Temple's inequality by Wick ordering in three dimensions

(a) A particle in three dimensions has H = −∇² + V with V = x⁴/4 + x²z²/2 + y⁴/4 + y²z² + z⁴/2 + y² + z² (ħ²/2m = 1). E₀ is its lowest energy. Enclose E₀ from the mean and variance of H in a Gaussian.
(b) As in (a), with V = x⁴/4 + x²z²/2 + y⁴/4 + y²z² + z⁴/2 + x² + y² + z².
(c) As in (a), with V = x⁴/4 + x²z²/2 + y⁴/4 + y²z² + z⁴/2 + 4x² + y² + z².

Bounds are rounded outwards (lower ones down, upper ones up), and energy variances are rounded up. Gaps and percentages come from the rounded numbers as printed.

(a) The ground state is unchanged by every reversal of coordinates that keeps V; let E₁ be the next such level. With V₀ = x² + y² + 9z²/4,
  V − V₀ = (1/4)(x² + z² − 2)² + y⁴/4 + (1/4)(z² − 1/2)² + y²z² − 17/16
V₀'s first such excited state is the one that grows as x² times its Gaussian, at 1 + 1 + 3/2 + 2 + 2 = 15/2, so E₁ ≥ 15/2 − 17/16 > 32/5 = ρ. If E₁ ≥ ρ, then (H − E₀)(H − ρ) ≥ 0, so a state of mean energy η < ρ and variance σ² gives Temple's bounds η − σ²/(ρ − η) ≤ E₀ ≤ η.

If a Gaussian φ² gives x the variance α, the Wick powers :x²: = x² − α, :x³: = x³ − 3αx and :x⁴: = x⁴ − 6αx² + 3α² are orthogonal, with ⟨(:xⁿ:)²⟩ = n!αⁿ. Mixed powers are their products. In them, the constant term of Hφ/φ is η and the rest gives σ².

Take φ = e^(−x²/2 − y²/2 − z²), with variances (1/2, 1/2, 1/4). Then
  Hφ/φ = x⁴/4 + x²z²/2 + y⁴/4 + y²z² + z⁴/2 − x² − 3z² + 4
    = (1/4):x⁴: + (1/2):x²z²: + (1/4):y⁴: + :y²z²: + (1/2):z⁴: − (1/8):x²: + :y²: − (3/2):z²: + 109/32
  σ² = (1/4)²(3/2) + (1/2)²(1/16) + (1/4)²(3/2) + (1/16) + (1/2)²(3/32) + (1/8)²(1/2) + (1/2) + (3/2)²(1/8) ≤ 1.08
with 46% of that from :y²:. So η = 109/32 and E₀ ≥ 109/32 − 1.08/(32/5 − 109/32) > 3.045.

Take φ = e^(−x²/2 − 3y²/4 − 5z²/6), with variances (1/2, 1/3, 3/10). Then
  Hφ/φ = x⁴/4 + x²z²/2 + y⁴/4 + y²z² + z⁴/2 − x² − 5y²/4 − 16z²/9 + 25/6
    = (1/4):x⁴: + (1/2):x²z²: + (1/4):y⁴: + :y²z²: + (1/2):z⁴: − (1/10):x²: − (9/20):y²: − (53/180):z²: + 1319/400
  σ² = (1/4)²(3/2) + (1/2)²(9/100) + (1/4)²(8/27) + (1/25) + (1/2)²(243/1250) + (1/10)²(1/2) + (9/20)²(2/9) + (53/180)²(9/50) ≤ 0.289
with 32% of that from :x⁴:. So η = 1319/400 and E₀ ≥ 1319/400 − 0.289/(32/5 − 1319/400) = 93567/29200 > 3.204.

So 3.204 ≤ E₀ ≤ 3.298, a gap of 2.9% of the zero-point energy. Numerically (uncertified) E₀ ≈ 3.2663. On the same scale the lower bounds 3.045 and 3.204 miss it by 6.8% and 1.9%, and the upper bounds 3.407 and 3.298 by 4.3% and 0.97%.

(b) With V₀ = 16x²/9 + 16y²/9 + 16z²/9,
  V − V₀ = (1/4)(x² + z² − 14/9)² + (1/4)(y² − 14/9)² + z⁴/4 + y²z² − 98/81
V₀'s first such excited state is the one that grows as x² times its Gaussian, at 4/3 + 4/3 + 4/3 + 8/3 + 8/3 = 28/3, so E₁ ≥ 28/3 − 98/81 > 81/10 = ρ.

Take φ = e^(−3x²/4 − 3y²/4 − 3z²/4), with variances (1/3, 1/3, 1/3). Then
  Hφ/φ = x⁴/4 + x²z²/2 + y⁴/4 + y²z² + z⁴/2 − 5x²/4 − 5y²/4 − 5z²/4 + 9/2
    = (1/4):x⁴: + (1/2):x²z²: + (1/4):y⁴: + :y²z²: + (1/2):z⁴: − (7/12):x²: − (5/12):y²: + (1/4):z²: + 15/4
  σ² = (1/4)²(8/27) + (1/2)²(4/81) + (1/4)²(8/27) + (4/81) + (1/2)²(8/27) + (7/12)²(2/9) + (5/12)²(2/9) + (1/4)²(2/9) ≤ 0.301
with 25% of that from :x²:. So η = 15/4 and E₀ ≥ 15/4 − 0.301/(81/10 − 15/4) = 32023/8700 > 3.680.

Take φ = e^(−2x²/3 − 2y²/3 − 5z²/6), with variances (3/8, 3/8, 3/10). Then
  Hφ/φ = x⁴/4 + x²z²/2 + y⁴/4 + y²z² + z⁴/2 − 7x²/9 − 7y²/9 − 16z²/9 + 13/3
    = (1/4):x⁴: + (1/2):x²z²: + (1/4):y⁴: + :y²z²: + (1/2):z⁴: − (47/720):x²: + (61/720):y²: − (227/720):z²: + 35821/9600
  σ² = (1/4)²(243/512) + (1/2)²(81/1600) + (1/4)²(243/512) + (81/1600) + (1/2)²(243/1250) + (47/720)²(9/32) + (61/720)²(9/32) + (227/720)²(9/50) ≤ 0.193
with 26% of that from :y²z²:. So η = 35821/9600 and E₀ ≥ 35821/9600 − 0.193/(81/10 − 35821/9600) > 3.687.

So 3.687 ≤ E₀ ≤ 3.732, a gap of 1.2% of the zero-point energy. Numerically (uncertified) E₀ ≈ 3.7153. On the same scale the lower bounds 3.680 and 3.687 miss it by 0.95% and 0.76%, and the upper bounds 3.750 and 3.732 by 0.93% and 0.45%.

(c) With V₀ = 4x² + 9y²/4 + 9z²/4,
  V − V₀ = (1/4)(x² − z²)² + (1/4)(y² + z² − 5/2)² + x²z² + y²z²/2 − 25/16
V₀'s first such excited state is the one that grows as y² times its Gaussian, at 2 + 3/2 + 3/2 + 3 + 3 = 11, so E₁ ≥ 11 − 25/16 > 47/5 = ρ.

Take φ = e^(−x² − 3y²/4 − 3z²/4), with variances (1/4, 1/3, 1/3). Then
  Hφ/φ = x⁴/4 + x²z²/2 + y⁴/4 + y²z² + z⁴/2 − 5y²/4 − 5z²/4 + 5
    = (1/4):x⁴: + (1/2):x²z²: + (1/4):y⁴: + :y²z²: + (1/2):z⁴: + (13/24):x²: − (5/12):y²: + (5/24):z²: + 2659/576
  σ² = (1/4)²(3/32) + (1/2)²(1/36) + (1/4)²(8/27) + (4/81) + (1/2)²(8/27) + (13/24)²(1/8) + (5/12)²(2/9) + (5/24)²(2/9) ≤ 0.24
with 31% of that from :z⁴:. So η = 2659/576 and E₀ ≥ 2659/576 − 0.24/(47/5 − 2659/576) > 4.566.

So 4.566 ≤ E₀ ≤ 4.617, a gap of 1.1% of the zero-point energy. Numerically (uncertified) E₀ ≈ 4.5939. On the same scale the lower bound misses it by 0.61%, and the upper by 0.50%.